Local energies of the spin-(½, 1, 1) Heisenberg branched chain

Each cell n ∈ ℤ has spins aₙ, bₙ and cₙ of lengths ½, 1 and 1 (ħ = 1), and

H = Σₙ [aₙ·cₙ + cₙ·aₙ₊₁ + 0.25 aₙ·bₙ].

Bound the ground-state energy per cell, e, by Barta's inequality with Jastrow functions.

Bounds are rounded outwards (lower ones down, upper ones and ⟨H⟩ up). Gaps come from the printed bounds.

Turning every aₙ by π about z leaves no positive off-diagonal element. The ground state is then nonnegative, so for any ψ > 0, e is an average of the local energy Hψ/ψ per cell over configurations, and at least its minimum. For spins of length s and z component m, put ψ = φ Π √binomial(2s, s + m). A step from m to m ± 1 then contributes s ∓ m in place of a square root. A pattern lists the sites in the order a₁, b₁, c₁, a₂, … and repeats. In patterns, +, 0 and − are m = 1, 0 and −1.

For φ = 1 the local energy is 1.125 on ↑++, −0.875 on ↑+0, −2.875 on ↑+−, 0.875 on ↑0+, −3.125 on ↑0− and −3.375 on ↑−−, and a search of all patterns finds nothing lower than −3.375.

For φ = Πₙ u^((bᶻₙ)² + (cᶻₙ)²), lowering aᶻₙ and raising cᶻₙ multiplies φ by u^(2cᶻₙ + 1); lowering cᶻₙ and raising aᶻₙ₊₁, by u^(−2cᶻₙ + 1); lowering aᶻₙ and raising bᶻₙ, by u^(2bᶻₙ + 1) (with the values before the move).

pattern | local energy | at u = 2
↑++ | 1.125 | 1.1250
↑+0 | 0.125 − u | −1.8750
↑+− | −0.875 − 2u⁻¹ | −1.8750
↑0+ | 1 − 0.125u | 0.7500
↑00 | −1.125u | −2.2500
↑0− | −1 − 2u⁻¹ − 0.125u | −2.2500
↑−0 | −0.125 − 0.25u⁻¹ − u | −2.2500

Each piece of the local energy depends on at most three consecutive spins, so a configuration is a path through overlapping words, and the lowest is a cycle. The table shows a few, including the lowest from a search of them all, the pattern ↑00, so e ≥ −2.25.

A matrix-product state of bond dimension 32 gives e ≤ −1.5437. Each row below optimizes one factor for every product of z components of its type and of even degree. Distances count places in the order above. The factors printed above were simplified, so a row of the same type can do better. A gap is the distance to −1.5437 as a fraction of |e| ≈ 1.5437.

products | factors | e ≥ | gap | some lowest patterns | ⟨H⟩ in ψ | time
one site | 2 | −2.25 | 46% | ↑00, ↓++, ↓+0 | −0.89999 | 0.01 s
pairs, distance ≤ 1 | 5 | −1.954 | 27% | ↑0−, ↓++, ↓0+ | −1.269 | 0.03 s
pairs, distance ≤ 2 | 8 | −1.791 | 16% | ↓++, ↓−+, ↑+0↓+0 | −1.467 | 0.07 s
pairs, distance ≤ 3 | 11 | −1.691 | 9.5% | ↓++, ↓0+, ↑00↓00 | −1.481 | 0.3 s
degree ≤ 4, distance ≤ 1 | 6 | −1.954 | 27% | ↓++, ↓0+, ↓−+ | −1.269 | 0.03 s
degree ≤ 4, distance ≤ 2 | 16 | −1.785 | 16% | ↓++, ↓0+, ↓−+ | −1.465 | 0.2 s

So local energies and that state give −1.691 ≤ e ≤ −1.5437. The lower bound comes from the optimized factors of the row “pairs, distance ≤ 3”, by a separate certificate that is not printed. For comparison, locally translation-invariant density matrices on eight spins give e ≥ −1.5493 (0.6 s), a gap of 0.0056, which is 26 times narrower than the 0.1473 of local energies. Altogether, with those density matrices, −1.5493 ≤ e ≤ −1.5437.